Proving Temple's hypothesis for ¹A′, ³A′ and ³A″ in BeHeH⁵⁺ (isosceles triangle with apex angle 90°, R = 0.6 bohr)

Two electrons move in the continuum around fixed nuclei: Be and He are each a distance R from H, at an angle of 90°, where R = 0.6. In atomic units Ĥ = h₁ + h₂ + 1/r₁₂, with h = −∇²/2 − 4/r_Be − 1/r_H − 2/r_He. Energies omit the nuclear repulsion, 2/0.6 + 4/0.6 + 8/0.8485 ≈ 19.428. The point group is Cs, with Be at (0.31, 0, 0), H at (−0.19, −0.33, 0) and He at (−0.52, 0.17, 0). In each of the sectors ¹A′ (totally symmetric), ³A′ and ³A″ (transforming like z), the levels are E₀ ≤ E₁ ≤ …, with each multiplet counted once. How much repulsion must a bound on E₁ keep for Temple's inequality to bound E₀?

Bounds are rounded outwards (lower ones and ρ down, upper ones up). Gaps and widths come from the printed numbers, and the gaps are rounded up.

For a normalized ψ of K symmetrized correlated Gaussians, λ = ⟨Ĥ⟩ is an upper bound and r = (Ĥ − λ)ψ is the residual. If λ < ρ ≤ E₁, then (Ĥ − E₀)(Ĥ − ρ) ≥ 0, which gives Temple's E₀ ≥ λ − ‖r‖²/(ρ − λ). Even with half its kinetic energy, h is certified to stay above −21. So with T the electrons' kinetic energy and any s > 0, Ĥ + c ≥ (T + s)/2 for c = 42 + s/2. Dividing the product by Ĥ + c discounts the residual's short wavelengths, and gives the weighted bound E₀ ≥ λ − μ(ρ + c)/(ρ − λ) for a certified μ ≥ 2⟨r|(T + s)⁻¹|r⟩. Both norms are rounded up far enough to cover the rounding of λ.

The states of h below −1.17 are counted by the eigenvalues above 1 of its Birman–Schwinger kernel. Expanding that in 1950 Sturmians, with a bound on the rest, shows that eigenvalue number 31 is at most 0.951, so there are only 30: 20×a′ + 10×a″. Gaussian orbitals |i⟩ approximate those, and 6×a′ + 3×a″ more, marked °, allow for correlation. Bounds on their residuals prove h ≥ Σ eᵢ|i⟩⟨i| − 1.17(1 − P), where P projects on all 39. These are the main ones used below, with their radius about the centre of charge, their mean inverse distance from each kind of centre (which shows where they sit) and their e:

orbital | √⟨r²⟩ | ⟨1/r_Be⟩ | ⟨1/r_H⟩ | ⟨1/r_He⟩ | e
1a′ | 0.488 | 3.88 | 1.83 | 1.34 | −12.206
2a′ | 0.760 | 1.64 | 1.69 | 2.40 | −7.087
3a′ | 0.946 | 1.31 | 1.54 | 1.16 | −5.145
1a″ | 0.998 | 1.27 | 1.17 | 1.06 | −4.850
4a′ | 1.4 | 1.18 | 0.88 | 0.75 | −4.104
5a′ | 1.4 | 0.95 | 0.92 | 1.02 | −3.039
6a′ | 1.8 | 0.75 | 0.77 | 0.87 | −2.883
2a″ | 1.6 | 0.78 | 0.75 | 0.80 | −2.750
3a″ | 1.7 | 0.70 | 0.71 | 0.66 | −2.553
9a′ | 2.2 | 0.64 | 0.70 | 0.59 | −2.415
4a″ | 2.2 | 0.63 | 0.60 | 0.56 | −2.335
12a′ | 3.3 | 0.43 | 0.43 | 0.47 | −1.587
6a″ | 3.2 | 0.44 | 0.43 | 0.44 | −1.539
19a′ | 3.8 | 0.38 | 0.40 | 0.36 | −1.399
11a″° | 1.6 | 1.31 | 1.18 | 1.38 | −0.338
24a′° | 1.6 | 1.96 | 1.43 | 1.59 | −0.142
25a′° | 1.7 | 1.81 | 1.80 | 1.08 | −0.103

Without repulsion a configuration has its bare energy, the sum of its e. A state with an electron outside P is only known to lie above −12.206 − 1.17 = −13.376, a ceiling on every bound from these orbitals. Bazley's projection restores part of the repulsion: by Cauchy–Schwarz, 1/r₁₂ is at least the operator that is (Q r₁₂ Q)⁻¹ on a set Q of configurations and 0 elsewhere, so that replacement lowers every level. A bound is set either by an eigenvalue of the matrix inside Q or by something left outside. Q starts from the lowest two configurations. Each later step adds the lowest one outside if that holds the bound down, and otherwise the one that gains most at that step. The first few give a certificate: with their bare energies D on a diagonal and a rounded matrix M ≥ Q r₁₂ Q, completing squares in D + M⁻¹ − x leaves as many negative ones as there are eigenvalues below x. That is done with the exact M⁻¹ and shown rounded, without terms under 0.0005, and rounding M and x can leave it a little below the table's row for the same configurations. The conclusions use each table's last row, and not these short certificates. Each table also shows how far below λ the two bounds on E₀ fall with that ρ, rounded up.

¹A′ has 26·27/2 (a′⊗a′) + 13·14/2 (a″⊗a″) = 442 configurations. With K = 256 (41 s), λ = −22.1008818, ‖r‖² = 1.04, s = 10, c = 47 and μ = 8.43×10⁻⁶.

added to Q | its bare energy | ρ set by | ρ | ρ − λ | Temple gap | weighted gap
nothing |  | 1a′ 2a′ | −19.293 | 2.8078818 | 0.371 | 0.0000832
(1a′)² | −12.206 − 12.206 = −24.412 | 1a′ 2a′ | −19.293 | 2.8078818 | 0.371 | 0.0000832
1a′ 2a′ | −12.206 − 7.087 = −19.293 | Q's matrix | −18.029 | 4.0718818 | 0.256 | 0.0000600
1a′ 5a′ | −12.206 − 3.039 = −15.245 | Q's matrix | −18.005 | 4.0958818 | 0.254 | 0.0000597
1a′ 24a′° | −12.206 − 0.142 = −12.348 | Q's matrix | −17.983 | 4.1178818 | 0.253 | 0.0000595
1a′ 6a′ | −12.206 − 2.883 = −15.089 | Q's matrix | −17.958 | 4.1428818 | 0.252 | 0.0000591
1a′ 12a′ | −12.206 − 1.587 = −13.793 | Q's matrix | −17.945 | 4.1558818 | 0.251 | 0.0000590
all 442 |  | Q's matrix | −17.799 | 4.3018818 | 0.242 | 0.0000573

Dropping the repulsion already gives ρ > λ. For the first three, with x = −18.007:

rows of M | rows of M⁻¹, to four decimals | diagonal of D + M⁻¹ − x
0.556  −0.120  −0.015 | 1.8602  0.2792  0.0502 | −4.5448
−0.120  0.828  −0.159 | 0.2792  1.2758  0.1437 | −0.0102
−0.015  −0.159  1.441 | 0.0502  0.1437  0.7103 | 3.4723

The quadratic form is about −4.545(v₁ − 0.061v₂ − 0.011v₃)² + 3.473(v₃ + 0.042v₂)² + 0.0007v₂². Outside Q nothing is below 1a′ 3a′ at −17.351, so E₁ ≥ −18.007, against the table's −18.005.

³A′ has 26·25/2 (a′⊗a′) + 13·12/2 (a″⊗a″) = 403 configurations. With K = 256 (41 s), λ = −18.134791, ‖r‖² = 0.957, s = 10, c = 47 and μ = 2.31×10⁻⁵.

added to Q | its bare energy | ρ set by | ρ | ρ − λ | Temple gap | weighted gap
nothing |  | 1a′ 3a′ | −17.351 | 0.783791 | 1.23 | 0.000874
1a′ 2a′ | −12.206 − 7.087 = −19.293 | 1a′ 3a′ | −17.351 | 0.783791 | 1.23 | 0.000874
1a′ 3a′ | −12.206 − 5.145 = −17.351 | Q's matrix | −16.382 | 1.752791 | 0.546 | 0.000404
1a′ 9a′ | −12.206 − 2.415 = −14.621 | Q's matrix | −16.361 | 1.773791 | 0.540 | 0.000400
1a′ 25a′° | −12.206 − 0.103 = −12.309 | Q's matrix | −16.350 | 1.784791 | 0.537 | 0.000397
1a′ 19a′ | −12.206 − 1.399 = −13.605 | Q's matrix | −16.337 | 1.797791 | 0.533 | 0.000394
3a′ 4a′ | −5.145 − 4.104 = −9.249 | Q's matrix | −16.326 | 1.808791 | 0.530 | 0.000392
all 403 |  | Q's matrix | −16.269 | 1.865791 | 0.513 | 0.000381

Dropping the repulsion already gives ρ > λ. For the first three, with x = −16.362:

rows of M | rows of M⁻¹, to four decimals | diagonal of D + M⁻¹ − x
0.981  −0.016  0.004 | 1.0196  0.0158  −0.0001 | −1.9114
−0.016  1.033  −0.245 | 0.0158  0.9962  0.1175 | 0.0072
0.004  −0.245  2.076 | −0.0001  0.1175  0.4956 | 2.2366

The quadratic form is about 2.237(v₃ + 0.053v₂)² − 1.911(v₁ − 0.008v₂)² + 0.0011v₂². Outside Q nothing is below 1a′ 4a′ at −16.310, so E₁ ≥ −16.362, against the table's −16.361.

³A″ has 26·13 (a′⊗a″) = 338 configurations. With K = 256 (58 s), λ = −15.979267, ‖r‖² = 0.901, s = 10, c = 47 and μ = 3.83×10⁻⁵.

added to Q | its bare energy | ρ set by | ρ | ρ − λ | Temple gap | weighted gap
nothing |  | 1a′ 2a″ | −14.956 | 1.023267 | 0.881 | 0.001200
1a′ 1a″ | −12.206 − 4.850 = −17.056 | 1a′ 2a″ | −14.956 | 1.023267 | 0.881 | 0.001200
1a′ 2a″ | −12.206 − 2.750 = −14.956 | 1a′ 3a″ | −14.759 | 1.220267 | 0.739 | 0.001012
1a′ 3a″ | −12.206 − 2.553 = −14.759 | 1a′ 4a″ | −14.541 | 1.438267 | 0.627 | 0.000865
1a′ 4a″ | −12.206 − 2.335 = −14.541 | Q's matrix | −14.319 | 1.660267 | 0.543 | 0.000754
1a′ 6a″ | −12.206 − 1.539 = −13.745 | Q's matrix | −14.302 | 1.677267 | 0.538 | 0.000747
1a′ 11a″° | −12.206 − 0.338 = −12.544 | Q's matrix | −14.283 | 1.696267 | 0.532 | 0.000739
all 338 |  | Q's matrix | −14.265 | 1.714267 | 0.526 | 0.000732

Dropping the repulsion already gives ρ > λ. For the first three, with x = −14.319:

rows of M | rows of M⁻¹, to four decimals | diagonal of D + M⁻¹ − x
1.063  −0.099  −0.002 | 0.9463  0.0592  0.0013 | −1.7907
−0.099  1.582  −0.004 | 0.0592  0.6358  0.0016 | −0.0012
−0.002  −0.004  1.685 | 0.0013  0.0016  0.5935 | 0.1535

The quadratic form is about −1.791(v₁ − 0.033v₂ − 0.001v₃)² + 0.153(v₃ + 0.011v₂)² + 0.0008v₂². Outside Q nothing is below 1a′ 4a″ at −14.541, so E₁ ≥ −14.541.

Below, E₀ is enclosed by λ and the smallest gap. Separate Ritz calculations bound E₁ from above. The width of E₀'s enclosure is given relative to the ionization energy (the ion's ground energy, from a separate trial function, less this level's upper bound: −12.197 + 22.100 = 9.903 for ¹A′, −12.197 + 18.134 = 5.937 for ³A′, −12.197 + 15.979 = 3.782 for ³A″).

sector | leading configurations of E₀ → E₁ (uncertified) | E₀ | width | E₁ | E₁ − E₀
¹A′ | (1a′)² (98%) → 1a′ 2a′ (97%) | [−22.1009391, −22.1008818] | 0.00058% | [−17.799, −17.683] | [4.301, 4.418]
³A′ | 1a′ 2a′ (over 99%) → 1a′ 3a′ (98%) | [−18.135172, −18.134791] | 0.0064% | [−16.269, −16.238] | [1.865, 1.898]
³A″ | 1a′ 1a″ (98%) → 1a′ 2a″ (96%) | [−15.979999, −15.979267] | 0.019% | [−14.265, −14.230] | [1.714, 1.750]

The second Ritz value of ψ's Gaussians, −17.677 in ¹A′, −16.116 in ³A′ and −14.175 in ³A″, is above E₁ and would be a false ρ. The lowest triplet is ³A′, as the same methods give ³A″ ≥ −15.979999.